A donor in a prolate valley and a magnetic field

The masses along x, y and z are 1, 1 and 5. In effective atomic units H = ½(p_x + A_x)² + ½(p_y + A_y)² + 0.1p_z² − 1/r, with A = 0.1(−y, x, 0) for a field B = 0.2. Enclose E, the lowest level with L_z = m = 0 and odd parity under z → −z, in the 3D continuum.

Bounds are rounded outwards (lower ones down, upper ones up), and each ε up to which W ≥ 0 is proved is rounded down. Gaps and percentages come from the printed numbers.

Without the attraction the spectrum starts at E₀ = 0.1, the lowest Landau level.

Lowering every inverse mass to 0.2 and dropping the harmonic term leaves a Coulomb level with n = 2, so E ≥ −1/(2·0.2·2²) ≥ −0.6250. The kinetic energy contains 0.1(p_x² + p_y² + p_z²) and 0.4(p_x² + p_y²). Each can take part of the charge, as a Coulomb problem in 3 and 2 dimensions with n ≥ 2 and 1/2. Shares in the ratio 0.8 : 0.2 give E ≥ −1/2 ≥ −0.5000. From above, the trial function r e^(−λr) with nℓ = 2p has ⟨H⟩ = 0.26λ² − 0.5λ + 0.015/λ², and λ = 1 gives E ≤ −0.225.

To prove E ≥ ε, show that H − ε has no negative eigenvalue. For a share t of the kinetic energy, write H − ε = [t(p² + λ²)/2 − 1/r] + W. The bracket is diagonal in the Sturmians, which are Coulomb functions with the common exponent λ and ⟨1/r⟩ = 1. Its entries are tλn − 1, with n = radial nodes + ℓ + 1, so only the first few are negative. W is a sum of squares ‖Xψ‖². Projecting each Xψ on a few Sturmians can only lower it, and leaves a finite matrix (Bazley–Fox).

Take t = 0.2, λ = 2 and ε = −0.3201, so that W = 0.4|p_x − ip_y − 0.1i(x − iy)|² + 0.001(x² + y²) + 0.0001 in this sector, where |X|² means X†X. Drop the last term, which is positive. Let c₁ to c₈ be ψ's coefficients on (nℓ) = 2p, 3p, 4p, 4f, 5p, 5f, 6p, 6f. The bracket is nonnegative on all others, and on these it gives
  −0.2c₁² + 0.2c₂² + 0.6c₃² + 0.6c₄² + c₅² + c₆² + 1.4c₇² + 1.4c₈².
Projected on n ≤ 4, the term in |p_x − ip_y − 0.1i(x − iy)|² adds
  0.5325(c₁ + 0.4959c₂ − 0.3329c₃ + 1.075c₄ − 0.2268c₅ + 0.4056c₆ + 0.01270c₇ − 0.02036c₈)²
  + 0.4468(c₂ + 0.2296c₃ − 0.1411c₄ − 0.6544c₅ + 1.181c₆ + 0.03392c₇ − 0.05440c₈)².
The term in x² + y² adds
  7.500e-4(c₁ − (3/2)c₂ + (3√10/10)c₃ − (2√10/5)c₄ − (√5/10)c₅ + (√5/5)c₆)²
  + 0.001313(c₂ − (3√10/5)c₃ + (8√10/35)c₄ + (3√5/5)c₅ − (22√5/35)c₆ − (2√35/35)c₇ + (6√10/35)c₈)².
The sum has the diagonal 0.333, 0.781, 0.688, 1.23, 1.22, 1.71, 1.40, 1.40. Eliminating c₈ down to c₁ gives the pivots 1.40, 1.40, 1.71, 1.13, 1.21, 0.648, 0.490, 0.020. With no negative pivots, E ≥ −0.3201.

Now every square is projected on n ≤ N + 1 and ℓ ≤ max ℓ + 1. The upper bound is Rayleigh–Ritz's on n ≤ N, with its own λ, and both are checked in interval arithmetic.
N | max ℓ | functions | λ | t | lower | upper | gap/binding | seconds, given λ
2 | 1 | 1 | 2 | 0.195 | −0.313 | −0.225 | 0.23 | 0.09
3 | 2 | 2 | 1.9 | 0.19 | −0.312 | −0.225 | 0.23 | 0.09
4 | 3 | 4 | 2.1 | 0.16 | −0.2814 | −0.2671 | 0.038 | 0.1
6 | 5 | 9 | 2.5 | 0.116 | −0.27654 | −0.2739 | 0.0070 | 0.1
8 | 7 | 16 | 2.5 | 0.11 | −0.27587 | −0.27547 | 0.0011 | 0.1
11 | 10 | 30 | 3 | 0.081 | −0.275716 | −0.275658 | 1.5e-4 | 0.1
15 | 14 | 56 | 3 | 0.081 | −0.2756911 | −0.2756865 | 1.2e-5 | 0.1
21 | 18 | 108 | 4 | 0.046 | −0.27568786 | −0.27568761 | 6.7e-7 | 0.1
The binding energy obeys 0.37568761 ≤ E₀ − E ≤ 0.37568786, and relative gaps use its lower end. The earlier lower bounds fall short of the best upper one by 93% (heaviest mass), 60% (split charge) and 12% (the worked projection).

At N = 15 and ε = −0.2756911, W = 0.4595|p_x − ip_y − 0.1i(x − iy)|² + 0.000405(x² + y²) + 0.0595p_z² + 0.0030911. Without the term in |p_x − ip_y − 0.1i(x − iy)|², the bound is −0.78; without x² + y², the bound is −0.2771; without p_z², the bound is −0.42.

Keeping only the lowest angular momenta, at N = 15 and the same λ, with t searched afresh:
max ℓ | its weight in ψ at N = 21 (uncertified) | lower | upper
1 | 0.88186 | −0.335 | −0.225
3 | 0.10707 | −0.2809 | −0.2676
5 | 0.01007 | −0.27620 | −0.2746
7 | 9.1e-4 | −0.275743 | −0.27556
9 | 8.3e-5 | −0.2756964 | −0.275673

At N = 15 and λ = 3, a small t leaves more Sturmians with tλn < 1, and a large t makes W ≥ 0 fail sooner:
t | 1/(tλ) | W ≥ 0 is proved up to ε = | lower
0.008 | 41.7 | 0.0632 | none found
0.02 | 16.7 | 0.0080 | −0.2756932
0.04 | 8.33 | −0.0840 | −0.2756923
0.081 | 4.12 | −0.2726 | −0.2756911
0.14 | 2.38 | −0.5440 | −0.545

The best Ritz function's moments (uncertified), with the first trial's in brackets, are ⟨1/r⟩ ≈ 0.616 (0.500), ⟨x² + y²⟩ ≈ 3.23 (3.00), ⟨z²⟩ ≈ 1.79 (4.50), ⟨p_x² + p_y²⟩ ≈ 0.361 (0.400) and ⟨p_z²⟩ ≈ 1.44 (0.600).

Other levels, bounded the same way:
sector | level | lower | upper | level − E ≥ | ≤
m = 0, even in z | 1 | −0.78553 | −0.78551 | −0.50985 | −0.50982
m = −1, even in z | 1 | −0.20070 | −0.20069 | 0.07498 | 0.07500
m = −1, odd in z | 1 | −0.10922 | −0.10921 | 0.16646 | 0.16648

The sector's lowest level of H + gp_z² is concave in g, and its slope is the mean ⟨p_z²⟩. So the chords between lower bounds at ±g and E ≤ −0.27568761 enclose that mean.
g | lower at g | lower at −g | mean ≥ | ≤
0.03 | −0.23902985 | −0.32901643 | 1.22 | 1.78
0.003 | −0.27144787 | −0.28008607 | 1.413 | 1.467
0.0003 | −0.27525691 | −0.27612040 | 1.4356 | 1.4427